Onsager's bound for 32 ions in a round harmonic trap

32 classical point ions move in three dimensions: 2 of kind A (charge q = 1, stiffness s = 1) and 30 of kind B (charge q = 1, stiffness s = 2). A pair at distance r has the energy qq′/r, and the trap gives each particle qsρ²/2, where ρ is its distance from the centre. A charge 4 of the same sign is fixed at the centre. Enclose the lowest energy E₀.

Bounds are rounded outwards (lower ones down, upper ones up). Percentage gaps come from the printed bounds.

Onsager's idea is to smear each charge over a ball of radius a. By Newton's theorem that can only lower the repulsions, and it adds the self-energy 3q²/(5a). The result is a charged fluid, whose energy is convex in its density, so it can't lie below the fluid's equilibrium.

The fluid. A layer that encloses the charge y balances at ρ³ = y/s, and adds (3/2)(sy²)^(1/3) per unit charge, whose integral is 0.9(sy⁵)^(1/3). Stiffer kinds lie inside, with empty gaps between them.
kind | y | ρ | energy
B | 4 to 34 | 1.26 to 2.571 | 393.19
A | 34 to 36 | 3.24 to 3.302 | 32.10
The total is 425.29.

Smearing also raises a particle's trap energy by (3/10)qsa². The two costs are least at a³ = q/s, when the ball has the fluid's density, and then total 0.9q²/a. The table uses the unrounded a.
kind | a | cost each | cost in all
A | 1 | 0.9 | 1.80
B | 0.7937 | 1.13393 | 34.02
Subtracting 35.82 gives E₀ ≥ 389.47.

The best of 300 numerical descents gives 389.47 ≤ E₀ ≤ 391.18. Its particles lie at these ρ:
kind | fluid | crystal | 2a | median distance to the nearest particle of any kind
A | 3.24–3.30 | 2 at 3.15 | 2.00 | 1.72
B | 1.26–2.57 | 30 at 1.91–2.04 | 1.59 | 1.29

Overlapping balls account for 6.1% of the gap (uncertified, from unrounded values): 4 AB pairs within 1.79, the closest at 1.72 (under 0.1%) and 80 BB pairs within 1.59, the closest at 1.27 (6.1%). The rest is the smeared crystal's energy above the fluid's. Relative to the correlation energy, 34.11, by which the crystal undercuts the 425.29 of the fluid, the gap is 5.0%. Other shapes, each at its best size, do no better:
smearing | lower bound | gap
hollow spheres | 387.68 | 10%
Gaussian clouds | 388.25 | 8.6%
balls of one radius, 0.802 | 389.38 | 5.3%

By the virial theorem the trap holds a third of E₀, so in any ground state its energy is between 129.82 and 130.40.